A sum of squares for a Heisenberg magnet on a wheel with five spokes

Site i has spin sᵢ and spin vector Sᵢ (ħ = 1). Enclose the lowest eigenvalue E₀ of
  H = 4S₁·S₂ + 3S₁·S₅ + S₁·S₆ + S₂·S₃ + S₂·S₆ + S₃·S₄ + 3S₃·S₆ + 4S₄·S₅ + S₄·S₆ + S₅·S₆, with all spins 1/2

Bounds are rounded outwards (lower ones down, upper ones up). Percentages come from the rounded numbers as printed.

The aim is to write the energy as a constant plus squares A†A, whose means cannot be negative. Write [i j] for 4Sᵢ·Sⱼ. For spins ½, [i j]² = 3 − 2[i j] and [i j][j k] + [j k][i j] = 2[i k]. H is unchanged by the site permutation (1 5)(2 4). Average the ground state over the group that this generates, and write ≃ between operators that then have equal means. Let K = 4H ≃ 8[1 2] + 3[1 5] + 2[1 6] + 2[2 3] + 2[2 6] + 3[3 6], and take
  A₁ = 3[1 5] + 4[2 5] + 5[3 5] + 4[5 6]
    A₁² = 198 − 18[1 5] + 24[1 2] + 30[1 3] + 24[1 6] − 32[2 5] + 40[2 3] + 32[2 6] − 50[3 5] + 40[3 6] − 32[5 6] ≃ 198 − 18[1 5] + 24[1 2] − 20[1 3] − 8[1 6] − 32[1 4] + 40[2 3] + 32[2 6] + 40[3 6]
  A₂ = 26 + 4[1 5] + [3 5] + 8[4 5] + 2[5 6]
    A₂² = 931 + 176[1 5] + 50[3 5] + 288[4 5] + 96[5 6] + 8[1 3] + 64[1 4] + 16[1 6] + 16[3 4] + 4[3 6] + 32[4 6] ≃ 931 + 176[1 5] + 58[1 3] + 288[1 2] + 112[1 6] + 64[1 4] + 16[2 3] + 4[3 6] + 32[2 6]
Let W = 2A₁² + A₂², and compare it with the energy term by term:
operator | coefficient in W | in 48K
[1 2] | 2·24 + 288 = 336 | 384
[1 5] | 2·(−18) + 176 = 140 | 144
[1 6] | 2·(−8) + 112 = 96 | 96
[2 3] | 2·40 + 16 = 96 | 96
[2 6] | 2·32 + 32 = 96 | 96
[3 6] | 2·40 + 4 = 84 | 144
[1 3] | 2·(−20) + 58 = 18 | 0
[1 4] | 2·(−32) + 64 = 0 | 0
1 | 2·198 + 931 = 1327 | 0
So 48K ≃ W − 1327 + 48[1 2] + 4[1 5] + 60[3 6] − 18[1 3]. As ⟨W⟩ ≥ 0 and each bracket is −3 or 1, 4E₀ ≥ (−1327 − 144 − 12 − 180 − 18)/48 = −1681/48 ≥ −35.0209.

For an upper bound, take 4a − b, where a = (1,2)(3,6)(4,5), b = (1,5)(2,4)(3,6) are products of singlets (↑↓ − ↓↑)/√2. Between two of them, Sᵢ·Sⱼ is −3/4 or 3/4 times the overlap if their bonds link i to j in an odd or even number of steps, and otherwise 0. So
  ⟨a|H|a⟩ = (3/4)(−4 − 3 − 4) = −33/4
  ⟨a|b⟩ = −1/2, ⟨a|H|b⟩ = (−3/8)(−4 − 3 − 3 − 4) = 21/4
  ⟨b|H|b⟩ = (3/4)(−3 − 3) = −9/2
and ⟨H⟩ = [16·(−33/4) − 8·(21/4) − 9/2]/[16 − 8·(−1/2) + 1] = −17/2 = −8.5.

Hence −8.7553 ≤ E₀ ≤ −8.5, a gap of 3.0% of the trial energy's depth below the spectrum's mean (at 0). Numerically (uncertified) E₀ ≈ −8.5439, so the lower bound has 83% of the slack.